A quantum dot of eleven unit cubes in two layers

Layer 1:
· A ·
B C D
E F G

Layer 2:
· H ·
I J ·
K · ·

Layers are stacked along z, with x to the right and y up the page. Bound the lowest eigenvalue λ of the continuum −∇² in the union of A to K, with ψ = 0 on its surface. How much does λ rise when one cube is removed?

Bounds, including those on each rise, are rounded outwards (lower ones down, upper ones up). Gaps and rises come from the printed bounds.

Enlarging the dot lowers λ, so the enclosing 3×3×2 box gives λ ≥ π²(1/9 + 1/9 + 1/4) ≥ 4.660. The ball of the same volume 11, with a radius just under 1.3797, lies lower too (Faber–Krahn), so λ ≥ π²/1.3797² ≥ 5.184. Along a wall-to-wall chord of length ℓ, the kinetic energy is at least π²/ℓ² per unit probability. Summed over the axis-parallel chords through a point, 1/ℓ² is 1/9 + 1/9 + 1/4 = 17/36 in C; 1/9 + 1/4 + 1/4 = 11/18 in B and E; 1/4 + 1/4 + 1/4 = 3/4 in I and J; 1/9 + 1/9 + 1 = 11/9 in F; 1/9 + 1/4 + 1 = 49/36 in A, D and G; 1/4 + 1/4 + 1 = 3/2 in H and K. So λ ≥ 17π²/36 ≥ 4.660.

A plane section, which costs at least its own lowest level (certified separately), can replace two of the chords. Each cube then pays for its section and for the chord normal to it.

normal | sections and their lower bounds | a cheapest cube | λ ≥
x | ACFHJ 4.69; BEIK 4.93; DG 12.33 | C: 4.69 + π²/9 | 5.78
y | BCDIJ 4.69; EFGK 9.35; AH 12.33 | C: 4.69 + π²/9 | 5.78
z | ABCDEFG 3.26; HIJK 8.58 | A: 3.26 + π²/4 | 5.72

The inscribed 3×2×1 box BCDEFG gives λ ≤ 49π²/36 ≤ 13.44. A better trial state mixes the normalized ground states of four boxes, each extended by zero: u₁ on BCDEFG (3×2×1, level 13.44), u₂ on ACHJ (1×2×2, level 14.81), u₃ on BCIJ (2×1×2, level 14.81) and u₄ on BEIK (1×2×2, level 14.81). Where they overlap, (∫uᵢuⱼ, ∫∇uᵢ·∇uⱼ) is (0.136, 0.151) for u₁u₂; (0.291, 1.77) for u₁u₃; (0.214, 1.30) for u₁u₄; (0.360, 2.67) for u₂u₃ and u₃u₄. These are rounded to the safe side, and ψ = 10u₁ + 6u₂ + 8u₃ + 5u₄ has ∫ψ² ≥ 372.64 and ∫|∇ψ|² ≤ 4096.49, so λ ≤ 11.00.

Hersch's method gives each shared face its own number p, and adds p∫ψ² over that face to the energy on one side and −p∫ψ² on the other, which changes nothing in total. Each cube then separates into intervals with these Robin coefficients at their ends (∞ at walls), and λ is at least the lowest cube's level. The table gives each interval's two coefficients and its ground state, with rounded constants and coordinates measured within the cube, and adds up the exact levels, each rounded down.

cube | x ends: ground state | y | z | level ≥
A | (∞, ∞): sin(πx) | (−2.1, ∞): sinh(2.03(1−y)) | (∞, 0.1): sin(1.63z) | 9.86 − 4.12 + 2.66 = 8.40
B | (∞, −0.4): sin(1.26x) | (0.7, ∞): sin(1.92(1−y)) | (∞, 0.4): sin(1.79z) | 1.59 + 3.68 + 3.20 = 8.47
C | (0.4, 2.4): sin(1.35(1−x) + 0.51) | (1.4, 2.1): cos(1.62y − 0.71) | (∞, 0.9): sin(1.99z) | 1.81 + 2.63 + 3.97 = 8.41
D | (−2.4, ∞): sinh(2.36(1−x)) | (1.2, ∞): sin(2.09(1−y)) | (∞, ∞): sin(πz) | −5.56 + 4.37 + 9.86 = 8.67
E | (∞, 0.6): sin(1.88x) | (∞, −0.7): sin(0.921y) | (∞, 0.9): sin(1.99z) | 3.53 + 0.84 + 3.97 = 8.34
F | (−0.6, 1.2): sinh(0.316(1−x) + 0.27) | (∞, −1.4): sinh(1.14y) | (∞, ∞): sin(πz) | −0.11 − 1.31 + 9.86 = 8.44
G | (−1.2, ∞): sinh(0.790(1−x)) | (∞, −1.2): sinh(0.790y) | (∞, ∞): sin(πz) | −0.63 − 0.63 + 9.86 = 8.60
H | (∞, ∞): sin(πx) | (−2, ∞): sinh(1.92(1−y)) | (−0.1, ∞): sin(1.50(1−z)) | 9.86 − 3.67 + 2.26 = 8.45
I | (∞, −0.2): sin(1.43x) | (1.5, ∞): sin(2.17(1−y)) | (−0.4, ∞): sin(1.26(1−z)) | 2.05 + 4.72 + 1.59 = 8.36
J | (0.2, ∞): sin(1.69(1−x)) | (∞, 2): sin(2.29y) | (−0.9, ∞): sin(0.542(1−z)) | 2.85 + 5.23 + 0.29 = 8.37
K | (∞, ∞): sin(πx) | (∞, −1.5): sinh(1.29y) | (−0.9, ∞): sin(0.542(1−z)) | 9.86 − 1.66 + 0.29 = 8.49

Hence λ ≥ 8.34, set by E, which beats the planes' 5.78. Subdividing tightens this. Each row below uses the optimal p on its grid for the lower bound, and Rayleigh–Ritz with piecewise triquadratic functions for the upper one. Graded parts grow as 1:3:5 from both ends.

parts per side | numbers p | functions | lower | upper | gap/upper | time
1 | 15 | 31 | 8.43 | 9.93 | 15% | 10 ms
2 equal | 192 | 447 | 8.83 | 9.70 | 9.0% | 40 ms
4 equal | 1824 | 4543 | 9.18 | 9.61 | 4.5% | 0.5 s
4 graded | 1824 | 4543 | 9.29 | 9.59 | 3.1% | 0.5 s
6 graded | 6480 | 16511 | 9.41 | 9.57 | 1.7% | 4.0 s

Removing a cube can only raise λ. The same method encloses the new level, here for seven of the cubes, favouring the well-occupied ones, beside the (uncertified) probability that each held before. Rises are measured from [9.41, 9.57].

removed | probability | lower | upper | rise
A | 2.7% | 9.93 | 10.20 | 3.7% to 8.4%
B | 20% | 12.12 | 12.46 | 26% to 33%
C | 31% | 13.24 | 13.52 | 38% to 44%
D | 1.5% | 9.65 | 9.94 | 0.83% to 5.7%
F | 6.6% | 10.63 | 10.94 | 11% to 17%
I | 11% | 11.13 | 11.43 | 16% to 22%
J | 13% | 11.57 | 11.77 | 20% to 26%